A few dressed operators in place of all of T1 and T2: 8 electrons in 6 orbitals of methanesulfenic acid with its S–O bond stretched to 2.25 Å

Methanesulfenic acid (CH₄OS, SMILES CSO), with its S–O bond stretched from 1.66 to 2.25 Å. Bond lengths in Å: C–S 1.82. We keep 8 electrons in 6 atom-centred combinations of RHF/cc-pVDZ orbitals, and freeze the other 26. They are 1 = sp(O), 2 = sp(C→S), 3 = sp(S→C), 4 = p(S→O), 5 = p(O→S), 6 = p(S).

H = Σ h_pq E_pq + ½ Σ (pq|rs)(E_pq E_rs − δ_qr E_ps), where E_pq = a_p†a_q + b_p†b_q, and a and b annihilate up and down electrons. Our bounds are for this finite model, defined by these rounded integrals, with h_pq = h_qp, (pq|rs) = (qp|rs) = (rs|pq) and all others zero. Repulsion integrals under 2 were replaced by their mean field. All energies are in millihartree.
h11 = −3609, h22 = −2395, h33 = −2900, h44 = −2828, h55 = −3255, h66 = −2677, h12 = −6, h13 = −1, h14 = −45, h15 = −245, h16 = 13, h23 = −391, h24 = −7, h25 = −5, h26 = 1, h34 = −102, h35 = −8, h36 = 5, h45 = −101, h46 = 9, h56 = 2
(11|11) = 890, (11|22) = 178, (11|33) = 218, (11|44) = 261, (11|55) = 721, (11|66) = 215, (22|22) = 740, (22|33) = 413, (22|44) = 303, (22|55) = 191, (22|66) = 305, (33|33) = 595, (33|44) = 462, (33|55) = 243, (33|66) = 460, (44|44) = 503, (44|55) = 300, (44|66) = 430, (55|55) = 799, (55|66) = 238, (66|66) = 478
(14|14) = 2, (15|15) = 104, (23|23) = 17, (24|24) = 2, (26|26) = 3, (34|34) = 40, (36|36) = 42, (45|45) = 8, (46|46) = 28
(11|12) = 3, (11|14) = 10, (11|15) = −11, (11|16) = 2, (11|24) = 3, (11|25) = 2, (11|34) = 14, (11|35) = −2, (11|36) = −2, (11|45) = −16, (11|46) = −5, (11|56) = −3, (22|12) = −3, (22|14) = −5, (22|15) = 14, (22|23) = 22, (22|24) = −6, (22|25) = −2, (22|34) = 4, (22|35) = −2, (22|45) = −2, (33|13) = −2, (33|14) = −10, (33|15) = 24, (33|16) = 2, (33|23) = 36, (33|25) = −2, (33|34) = 9, (33|35) = −3, (33|45) = −2, (44|14) = −9, (44|15) = 35, (44|23) = 7, (44|34) = 13, (44|45) = 8, (55|12) = 2, (55|14) = 7, (55|15) = 46, (55|24) = 3, (55|25) = 2, (55|34) = 17, (55|35) = −2, (55|45) = −8, (66|14) = −9, (66|15) = 23, (66|16) = 2, (66|23) = 10
(13|34) = −2, (14|15) = −7, (15|16) = −2, (15|34) = 3, (15|45) = 8, (15|46) = −2, (23|34) = 2, (26|36) = 3, (34|35) = −2, (34|45) = 5, (36|46) = 4

Can we bound the energy E of the lowest singlet to within 0.1 with a few well-chosen sums of cubic operators? The variational 2-RDM (two-electron reduced density matrix) lower bound, or bootstrap, is a semidefinite program. Its unknowns are the one- and two-body moments (expectation values), and it minimizes ⟨H⟩ under conditions that the true state meets. The moments that it finds, the minimizer, need not be those of any state. They can be taken real, and averaged over spin rotations. We start with the sum rules ⟨N⟩ = 8, ⟨E_pq N⟩ = 8⟨E_pq⟩ and ⟨S²⟩ = 0, and with ⟨O†O⟩ ≥ 0 for every O that removes two electrons (the P condition), adds two (Q) or moves one (G). The three-index conditions T1 and T2 are large, so we impose them only on a few chosen operators, such as eigenvectors of their matrices at the current minimizer. Each can give a separate inequality, or a row of a small matrix, which covers their combinations too. At each step we try further conditions, shortlist them by their results, and from that list keep the cheapest that meets the target, or else the cheapest that gains at least three quarters as much as the best.

For orbital 1, say, α1 = a1†a1, β1 = b1†b1, α1′ = 1 − α1, n1 = E11, m1 = 2 − n1, q1 = n1 − 1, S1 is its spin, and z1 and s1 project on zero and single occupation. A configuration lists the number of electrons in each orbital. The upper bound comes from a trial state, here the lowest singlet eigenvector, at −15083.875. Its main configurations, with their weights rounded down, are 211112 43.6%, 202112 15.6%, 220112 14.4%, 211022 11.7%, 202022 4.9%, 220022 3.3%. Numbers are computed in floating point unless they are called proved. Proved bounds are rounded outwards. Unproved energies and gains can be off by 1 in their last digit, as we round them so that they add up. Working uses the printed numbers, an expectation value given without working uses the unrounded moments, and a 0 may be a small number rounded.

Step 1. P, Q and G give −15085.475, which leaves a gap of 1.600. We show a few of the moments, rounded, in units of 10⁻⁴. We mostly pick ones that differ a lot from the trial state's, or that a test below depends on.
moment | meaning | trial state | minimizer
S2·S3 | spin correlation of sp(C→S) and sp(S→C) | −4399 | −4428
S2·S4 | spin correlation of sp(C→S) and p(S→O) | −153 | −271
S2·S5 | spin correlation of sp(C→S) and p(O→S) | 119 | 239
S3·S4 | spin correlation of sp(S→C) and p(S→O) | 143 | 270
S3·S5 | spin correlation of sp(S→C) and p(O→S) | −161 | −282
E36² | a pair from p(S) to sp(S→C) | −141 | −262
E46² | a pair from p(S) to p(S→O) | −229 | −313
Against the trial state, the minimizer changes the terms of H that move no electrons by −2.27. Among the others, it saves most on moving a pair from p(S) to sp(S→C) (−0.51), then a pair from p(S) to p(S→O) (−0.23), then a pair from sp(S→C) to p(S→O) (−0.19).

Erdahl's T1 condition is ⟨O†O + OO†⟩ ≥ 0 for any sum O of products of three annihilators. The three-body terms cancel. T2 is like T1, but for products of a creator followed by two annihilators.
We count one eigenvector for each spin multiplet, and mark the quartets with a star. T1's lowest eigenvalues are −29, −23, −22, −15, −12, −9.5, −7.6, −6.2, −5.2, −2.9. T2's lowest eigenvalues are −56, −50, −47, −42, −36, −34*, −32, −31, −29, −28*. The lowest eigenvector of T2 begins 0.38 a3†a4b3 − 0.33 a3†a4b2 + 0.28 a2†a4b2 − 0.28 a2†a4b3 + 0.25 a4†b4a4. These terms carry 47% of its weight, and on their own give ⟨O†O + OO†⟩ = 301, so the small terms are what makes it negative.

To find the numbered tests, we scan thousands of simple three-index inequalities at the minimizer, and pick a few that it breaks, favouring short ones with a large estimated gain.

(1) This tests the amplitude for moving an electron from sp(S→C) to p(O→S) with the T2 operators u = b3†a3a5, v = b2†a2a5 and w = b2†a2a3, writing (u,v) for ⟨u†v + vu†⟩.
(u,u) = ⟨α3β3′α5 + α3′β3α5′⟩ = ⟨½ s3 + ⅔ S3·S5⟩ = ½(5923) + ⅔(−282) = 2773.5
(v,v) = ⟨α2β2′α5 + α2′β2α5′⟩ = ⟨½ s2 + ⅔ S2·S5⟩ = ½(5941) + ⅔(239) ≈ 3130
(w,w) = ⟨α2β2′α3 + α2′β2α3′⟩ = ⟨½ s2 + ⅔ S2·S3⟩ = ½(5941) + ⅔(−4428) = 18.5
(u,v) = ⟨−a2†b3†b2a3⟩ = ⟨⅔ S2·S3⟩ = ⅔(−4428) = −2952
(u,w) = ⟨a5†b2†b3a2⟩ = ⟨⅙ E53 + ⅙ E53q2 + ⅓ E23E52⟩ = ⅙(327) + ⅙(168) + ⅓(−703) ≈ −152
(v,w) = ⟨a5†a3α2 − a5†a3β2⟩ = ⟨−⅙ E53 − ⅙ E53q2 − ⅓ E23E52⟩ = −⅙(327) − ⅙(168) − ⅓(−703) ≈ 152
For O = 14u + 13v + 6w, (O,O) = 196(2773.5) + 169(3130) + 36(18.5) + 364(−2952) + 168(−152) + 156(152) = −3110, which is impossible. The trial state gives 610. Mixing in 3110/3720 ≈ 84% of the trial state would repair it, so alone it can close at most that much of the gap.

T2′ extends T2 by letting each of its two squares add its own single annihilators, on any of the same orbitals, to O. Three sets in braces give the orbitals for each of O's three factors. Eigenvectors halfway to the trial state are taken at the mean of its moments and the minimizer's.
A condition's cost is its number of Lagrange multipliers: one for an equation or inequality, and r(r + 1)/2 for each spin block with r rows, which makes 2034 for P, Q and G. Its gain is the rise in the bound when we add it and solve again.
condition | cost | gain
lowest T1 eigenvector | 1 | 0.289
(1) alone | 1 | 0.390
8 lowest T1 eigenvectors as separate inequalities | 8 | 0.572
8 lowest T2 eigenvectors as separate inequalities | 8 | 0.667
8 lowest T2 eigenvectors as one matrix | 29 | 0.751
8 lowest T2 eigenvectors halfway to the trial state as one matrix | 29 | 0.965
8 lowest T1 eigenvectors as one matrix | 36 | 0.709
8 lowest T1 eigenvectors halfway to the trial state as one matrix | 36 | 0.902
16 lowest T2 eigenvectors as one matrix | 88 | 0.831
T2′ on the commutators [H, a_p] | 171 | 0.000
T1 on {2,5}{2,3,4}{3,4,5} | 181 | 0.552
We keep the 8 lowest T2 eigenvectors halfway to the trial state as one matrix, and the gap falls to 0.635.

Step 2. The unit is now 10⁻⁵.
moment | meaning | trial state | minimizer
m6 | holes in p(S) | 193 | 364
z6 | p(S) empty | 92 | 161
S2·S5 | spin correlation of sp(C→S) and p(O→S) | 1192 | 992
S5·S6 | spin correlation of p(O→S) and p(S) | −2 | −61
E36² | a pair from p(S) to sp(S→C) | −1408 | −2118

T1's lowest eigenvalues are −73, −62, −53, −40, −35, −14, −11, −2.2. T2's lowest eigenvalues are −132, −114, −94, −92, −84, −82*, −77, −73, −70, −66. The lowest eigenvector of T2 begins 0.26 a2†a4b3 − 0.25 a3†a4b3 + 0.25 a3†a4b2 − 0.24 a2†b3a3 − 0.24 a3†b4a4. These terms carry 31% of its weight, and on their own give ⟨O†O + OO†⟩ = 5122.

(2) This tests a diagonal element of T2 on p(O→S) and p(S), with u = b6†a5a6.
(u,u) = ⟨α5α6β6′ + α5′α6′β6⟩ = ⟨½ m6 − z6 + ⅔ S5·S6⟩ = ½(364) − 161 + ⅔(−61) ≈ −19.7, which is impossible. The trial state gives 3.3. So alone it can close at most 19.7/23 ≈ 86% of the gap.

To search for good orbitals for a type of condition, we estimate the gains of many choices, solve with up to three of the most promising, and list the best. Other candidates may just take the orbitals of a numbered test. In all we solve with 11 conditions, and list 10.
condition | cost | gain
lowest T1 eigenvector | 1 | 0.070
(2) alone | 1 | 0.024
8 lowest T1 eigenvectors as separate inequalities | 8 | 0.111
8 lowest T2 eigenvectors as separate inequalities | 8 | 0.115
5 lowest T1 eigenvectors halfway to the trial state as one matrix | 15 | 0.207
8 lowest T2 eigenvectors as one matrix | 29 | 0.176
8 lowest T2 eigenvectors halfway to the trial state as one matrix | 29 | 0.241
8 lowest T1 eigenvectors as one matrix | 36 | 0.224
T1 on {2}{3,4,6}{2,3,4,6} | 84 | 0.064
8 lowest T2 eigenvectors in one matrix with those kept | 108 | 0.253
We keep the 5 lowest T1 eigenvectors halfway to the trial state as one matrix, and the gap falls to 0.428.

Step 3.
moment | meaning | trial state | minimizer
z6 | p(S) empty | 92 | 115
S2·S5 | spin correlation of sp(C→S) and p(O→S) | 1192 | 1014
S3·S5 | spin correlation of sp(S→C) and p(O→S) | −1614 | −1429
S5·S6 | spin correlation of p(O→S) and p(S) | −2 | −60
E43 | an electron from sp(S→C) to p(S→O) | 6031 | 6241

T1's lowest eigenvalues are −53, −38, −31, −27, −23, −7.2, −4.9. T2's lowest eigenvalues are −108, −97, −88, −82, −76, −75, −65, −61, −58*, −55. The lowest eigenvector of T2 begins 0.37 b3†b3b2 + 0.35 a3†b2a2 − 0.26 b2†b3b2 + 0.25 a3†b3a2 − 0.20 a2†a3b2. These terms carry 43% of its weight, and on their own give ⟨O†O + OO†⟩ = 10464.

(3) This tests the amplitude for moving an electron from sp(O) to p(S) with the T2 operators u = b6†a5a6 and v = b6†a1a5.
(u,u) = ⟨α5α6β6′ + α5′α6′β6⟩ = ⟨½ m6 − z6 + ⅔ S5·S6⟩ = ½(280) − 115 + ⅔(−60) = −15, which is already impossible
(v,v) = ⟨α1α5β6′ + α1′α5′β6⟩ = ⟨¼ m1 + ¼ m6 − ¼ m1q5 − ¼ m1m6 + ¼ q5m6 + ⅓ S1·S5 + ⅓ S1·S6 + ⅓ S5·S6⟩ = ¼(758) + ¼(280) − ¼(646) − ¼(29) + ¼(162) + ⅓(−82) + ⅓(−10) + ⅓(−60) ≈ 81
(u,v) = ⟨a6†a1 − a6†a1α5 − a6†a1β6′⟩ = ⟨⅓ E61 − ½ m6E61 − ⅙ E61q5 + ⅙ E51E65⟩ = ⅓(−112) − ½(−31) − ⅙(−92) + ⅙(129) = 15
For O = 5u − v, (O,O) = 25(−15) + 81 − 10(15) = −444, which is impossible. The trial state gives 58.

We solve with 11 conditions, and list 10.
condition | cost | gain
(3) alone | 1 | 0.009
7 lowest T1 eigenvectors as separate inequalities | 7 | 0.051
8 lowest T2 eigenvectors as separate inequalities | 8 | 0.073
4 lowest T1 eigenvectors halfway to the trial state as one matrix | 10 | 0.070
16 lowest T2 eigenvectors as separate inequalities | 16 | 0.081
7 lowest T1 eigenvectors as one matrix | 28 | 0.086
8 lowest T2 eigenvectors as one matrix | 36 | 0.111
7 lowest T1 eigenvectors in one matrix with those kept | 78 | 0.111
8 lowest T2 eigenvectors in one matrix with those kept | 121 | 0.140
T2 on {1,5,6}†{5}{1,4,6} | 216 | 0.019
We keep the 8 lowest T2 eigenvectors as one matrix, and the gap falls to 0.317.

Step 4. The unit is now 10⁻⁴.
moment | meaning | trial state | minimizer
S2·S4 | spin correlation of sp(C→S) and p(S→O) | −153 | −127
S2·S5 | spin correlation of sp(C→S) and p(O→S) | 119 | 95
S3·S5 | spin correlation of sp(S→C) and p(O→S) | −161 | −134
E51 | an electron from sp(O) to p(O→S) | 504 | 508
E53 | an electron from sp(S→C) to p(O→S) | 322 | 328
Against the trial state, the minimizer changes the terms of H that move no electrons by −0.47. Among the others, it saves most on moving an electron from sp(O) to p(O→S) (−0.08), then an electron from sp(S→C) to p(O→S) (−0.05), then a pair from sp(O) to p(O→S) (−0.04).

T1's lowest eigenvalues are −4.2, −3.8, −2.5, −1.7, −1.4, −0.9, −0.3. T2's lowest eigenvalues are −7.2, −6.7, −5.9, −5.7, −5.2*, −5.1, −4.9, −4.7, −4.3, −4.2*. The lowest eigenvector of T2 begins 0.27 a3†a4b3 + 0.26 b5†b5b4 + 0.26 b5†b3b2 + 0.23 a2†a4b2 + 0.18 b3†b4b3. These terms carry 29% of its weight, and on their own give ⟨O†O + OO†⟩ = 281.

condition | cost | gain
lowest T1 eigenvector | 1 | 0.020
7 lowest T1 eigenvectors as separate inequalities | 7 | 0.027
8 lowest T2 eigenvectors as separate inequalities | 8 | 0.058
7 lowest T1 eigenvectors as one matrix | 28 | 0.052
8 lowest T2 eigenvectors as one matrix | 29 | 0.070
8 lowest T2 eigenvectors halfway to the trial state as one matrix | 29 | 0.096
7 lowest T1 eigenvectors in one matrix with those kept | 78 | 0.077
T2 on {2,3}†{2,3}{4,5} | 172 | 0.005
8 lowest T2 eigenvectors in one matrix with those kept | 256 | 0.122
We keep the 8 lowest T2 eigenvectors halfway to the trial state as one matrix, and the gap falls to 0.221.

Step 5. The unit is now 10⁻⁵.
moment | meaning | trial state | minimizer
S1·S6 | spin correlation of sp(O) and p(S) | −3 | −15
S2·S5 | spin correlation of sp(C→S) and p(O→S) | 1192 | 1329
S5·S6 | spin correlation of p(O→S) and p(S) | −2 | −51
E51 | an electron from sp(O) to p(O→S) | 5042 | 5080
E51² | a pair from sp(O) to p(O→S) | −1190 | −1232

T1's lowest eigenvalues are −25, −24, −14, −11, −5.6, −4.2. T2's lowest eigenvalues are −55, −51, −47, −46, −40, −38*, −38, −36*, −33*, −32. The lowest eigenvector of T2 begins 0.24 b5†b3b2 − 0.23 a2†b2a2 + 0.21 b4†b3b2 − 0.21 a3†b3a2 − 0.20 a6†b2a2. These terms carry 24% of its weight, and on their own give ⟨O†O + OO†⟩ = 3625.

(4) This tests the amplitude for moving two electrons from sp(O) and p(S→O) to p(O→S) with the T2 operators u = b6†a5a6, v = b1†a1a5 and w = b5†a1a4.
(u,u) = ⟨α5α6β6′ + α5′α6′β6⟩ = ⟨½ m6 − z6 + ⅔ S5·S6⟩ = −6, which is already impossible
(v,v) = ⟨α1β1′α5 + α1′β1α5′⟩ = ⟨½ m1 − z1 + ⅔ S1·S5⟩ = 251
(w,w) = ⟨α1α4β5′ + α1′α4′β5⟩ = ⟨¼ + ¼ q4 − ¼ q5 − ¼ m1q4 + ¼ m1q5 − ¼ q4q5 + ⅓ S1·S4 + ⅓ S1·S5 + ⅓ S4·S5⟩ = 4949
(u,v) = ⟨a1†b6†b1a6⟩ = ⟨−⅔ S1·S6⟩ = 10
(u,w) = 0
(v,w) = ⟨−a5†b5†b1a4⟩ = ⟨−½ E51E54⟩ = −1078
For O = 11u − 5v − w, (O,O) = 121(−6) + 25(251) + 4949 − 110(10) − 22(0) + 10(−1078) = −1382, which is impossible. The trial state gives 494.

We solve with 10 conditions, and list 9.
condition | cost | gain
lowest T2 eigenvector | 1 | 0.020
6 lowest T1 eigenvectors as separate inequalities | 6 | 0.014
(4) with any coefficients | 6 | 0.005
8 lowest T2 eigenvectors as separate inequalities | 8 | 0.030
6 lowest T1 eigenvectors as one matrix | 21 | 0.032
8 lowest T2 eigenvectors as one matrix | 24 | 0.038
6 lowest T1 eigenvectors in one matrix with those kept | 66 | 0.047
T1 on {2,4,6}{2,4,6}{3,4,6} | 163 | 0.008
8 lowest T2 eigenvectors in one matrix with those kept | 416 | 0.086
We keep the 8 lowest T2 eigenvectors in one matrix with those kept, and the gap falls to 0.135.

Step 6.
moment | meaning | trial state | minimizer
q4 | excess electrons in p(S→O) | −15378 | −15142
S2·S5 | spin correlation of sp(C→S) and p(O→S) | 1192 | 1284
S3·S5 | spin correlation of sp(S→C) and p(O→S) | −1614 | −1694
E51 | an electron from sp(O) to p(O→S) | 5042 | 5130
E43² | a pair from sp(S→C) to p(S→O) | −90 | −223

T1's lowest eigenvalues are −14, −12, −8.2, −4.3, −2.4. T2's lowest eigenvalues are −23, −23, −21, −21, −18, −17*, −17, −17, −15, −15. The lowest eigenvector of T2 begins 0.24 a3†b6a3 + 0.23 b3†b6b3 − 0.21 b3†b5b4 + 0.20 b2†b6b2 + 0.20 b2†b3b2. These terms carry 23% of its weight, and on their own give ⟨O†O + OO†⟩ = 14887.

condition | cost | gain
5 lowest T1 eigenvectors as separate inequalities | 5 | 0.021
8 lowest T2 eigenvectors as separate inequalities | 8 | 0.023
4 lowest T1 eigenvectors halfway to the trial state as one matrix | 10 | 0.029
5 lowest T1 eigenvectors as one matrix | 15 | 0.023
8 lowest T2 eigenvectors as one matrix | 29 | 0.028
8 lowest T2 eigenvectors halfway to the trial state as one matrix | 29 | 0.036
5 lowest T1 eigenvectors in one matrix with those kept | 55 | 0.037
8 lowest T2 eigenvectors in one matrix with those kept | 645 | 0.047
We keep the 8 lowest T2 eigenvectors halfway to the trial state as one matrix, and the gap falls to 0.099.

These six additions cost 554, and meet the target. Leaving out each addition in turn would lose 0.000, 0.047, 0.000, 0.000, 0.101 and 0.036. So step 3's addition, the costliest that the target can spare, could now be dropped, which would save 36 and leave a gap of 0.099. For comparison, P, Q and G would leave 0.312 with all of T1 at a cost of 2695, or 0.004 with all of T2′ at a cost of 30201.

For the conditions that we kept, the Lagrange multipliers write H as a constant plus terms with nonnegative expectation values (a sum-of-squares certificate, too long to print). Rounding them and the trial state, checking in exact arithmetic and rounding the result outwards proves −15083.975 ≤ E ≤ −15083.875.
Evaluating the certificate in the trial state shows where the remaining gap is, rounded so as to add up: 0.006 in P, 0.012 in Q, 0.021 in G, 0.016 in step 2's addition, 0.038 in step 5's addition and 0.006 in step 6's addition. The other conditions have under 0.001 each.